The order of the levels of a potential that changes its power

In the continuum in three dimensions, H = −∇² + V(r) (ħ = 1, mass ½), with V(r) = 4r²/(1 + r). A level's label starts with its number of radial nodes plus one. In what order do the lowest levels come, and how short a proof does each step have?

Bounds are rounded outwards (lower ones down, upper ones up), and each staircase's heights away from the curve that it bounds, sometimes with an extra margin. Gaps between levels come from the printed numbers.

At a fixed energy ε, the reduced radial function obeys w″ = Qw, with Q = ℓ(ℓ + 1)/r² + (V − ε). By Sturm's theorem its zeros count the sector's levels below ε, and raising Q can only remove zeros. So a staircase above Q can prove that one level is below ε, and a staircase below Q that the next is above. The table lists consecutive levels from a validated integration, with the running number of states, not counting spin. It then gives the uncertified kinetic energy, the gap to the next level, between the middles of their intervals and relative to the lower one's kinetic energy, a separating ε, and the fewest steps found for the two staircases, with at most 60 each and round radii.

level | E between | states | ⟨T⟩ | gap | ε | steps
1s | 3.968 and 3.969 | 1 | 1.66 | 133% | 5.1 | 5 + 2
1p | 6.169 and 6.170 | 4 | 2.52 | 69% | 7 | 9 + 5
2s | 7.920 and 7.921 | 5 | 3.15 | 8.0% | – | none found
1d | 8.172 and 8.173 | 10 | 3.27 | 48% | 9 | 8 + 9
2p | 9.736 and 9.737 | 13 | 3.82 | 7.8% | 9.9 | 57 + 29
1f | 10.033 and 10.034 | 20 | 3.96 | 32% | 10.7 | 9 + 11
3s | 11.294 and 11.295 | 21 | 4.37 | 4.0% | – | none found
2d | 11.470 and 11.471 | 26 | 4.46 | 7.1% | 11.69 | 41 + 40
1g | 11.785 and 11.786 | 35 | 4.60 | – | – | –

Three of these pairs of staircases are written out below. On a step of height ±k², let a be k times its length. Then y = w′/w becomes k(y + k tanh a)/(k + y tanh a) for +k², and k(y − k tan a)/(k + y tan a) for −k². w starts at zero, and the last step adds a zero if it's entered with y < −k. A wall is an infinitely high step, which starts w at zero or ends the count. Each row gives the radius where a step ends, its height (proved in interval arithmetic), a, the new y and the zeros so far. The proof itself uses unrounded a and y.

For 1p < 7, Q = 2/r² − 7 + 4r²/(1 + r), and a staircase above Q must give at least one zero:
r | height | a | y | zeros
0.3 | wall | – | ∞ | 0
0.56 | 15.5 | 1.024 | 5.104 | 0
0.81 | 0.19 | 0.1090 | 2.268 | 0
1.5 | −2.5 | 1.091 | −0.2050 | 0
1.8 | −1.75 | 0.3969 | −0.8122 | 0
2.1 | −0.85 | 0.2766 | −1.432 | 0
2.55 | 0.64 | 0.3600 | −3.025 | 0
3.7 | 4.8 | 2.520 | 2.376 | 1
∞ | wall | – | – | 1

For 2s > 7, Q = 4r²/(1 + r) − 7, and a staircase below Q must give at most one zero:
r | height | a | y | zeros
1.45 | −7.01 | 3.839 | 3.159 | 1
1.85 | −3.57 | 0.7558 | 0.5353 | 1
2.25 | −2.2 | 0.5933 | −0.3740 | 1
2.75 | −0.77 | 0.4387 | −0.9821 | 1
∞ | 1.06 | – | k ≈ 1.030 | 1

For 1d < 9, Q = 6/r² − 9 + 4r²/(1 + r), and a staircase above Q must give at least one zero:
r | height | a | y | zeros
0.57 | wall | – | ∞ | 0
0.91 | 10.3 | 1.091 | 4.025 | 0
1.2 | −0.02 | 0.04101 | 1.854 | 0
2 | −2.16 | 1.176 | −0.4151 | 0
2.4 | −1.18 | 0.4345 | −1.117 | 0
2.85 | 0.18 | 0.1909 | −2.061 | 0
3.8 | 3.45 | 1.765 | 6.661 | 1
∞ | wall | – | – | 1

For 2p > 9, Q = 2/r² − 9 + 4r²/(1 + r), and a staircase below Q must give at most one zero:
r | height | a | y | zeros
0.38 | 5.26 | 0.8715 | 3.266 | 0
0.62 | −2.85 | 0.4052 | 1.389 | 0
1.9 | −5.05 | 2.876 | 2.403 | 1
2.2 | −3.47 | 0.5588 | 0.6853 | 1
2.45 | −2.54 | 0.3984 | 0.01222 | 1
2.7 | −1.71 | 0.3269 | −0.4298 | 1
3 | −0.85 | 0.2766 | −0.7970 | 1
3.5 | 0.22 | 0.2345 | −1.132 | 1
∞ | 2.05 | – | k ≈ 1.432 | 1

For 1f < 10.7, Q = 12/r² − 10.7 + 4r²/(1 + r), and a staircase above Q must give at least one zero:
r | height | a | y | zeros
0.72 | wall | – | ∞ | 0
1.05 | 13.66 | 1.220 | 4.402 | 0
1.3 | 2.34 | 0.3824 | 2.420 | 0
1.55 | −0.66 | 0.2031 | 1.396 | 0
2.35 | −1.93 | 1.111 | −0.4658 | 0
2.7 | −1.17 | 0.3786 | −1.081 | 0
3.2 | 0.23 | 0.2398 | −2.063 | 0
4.2 | 3.55 | 1.884 | 5.804 | 1
∞ | wall | – | – | 1

For 3s > 10.7, Q = 4r²/(1 + r) − 10.7, and a staircase below Q must give at most two zeros:
r | height | a | y | zeros
0.43 | −10.8 | 1.413 | 0.5225 | 0
1.2 | −10.2 | 2.459 | 3.596 | 1
1.55 | −8.1 | 0.9961 | −0.2707 | 1
2.3 | −7 | 1.984 | 4.670 | 2
2.6 | −4.3 | 0.6221 | 1.217 | 2
2.85 | −3.2 | 0.4472 | 0.2709 | 2
3.1 | −2.3 | 0.3791 | −0.3112 | 2
3.3 | −1.4 | 0.2366 | −0.6370 | 2
3.6 | −0.6 | 0.2324 | −1.019 | 2
3.9 | 0.5 | 0.2121 | −1.246 | 2
∞ | 1.7 | – | k ≈ 1.304 | 2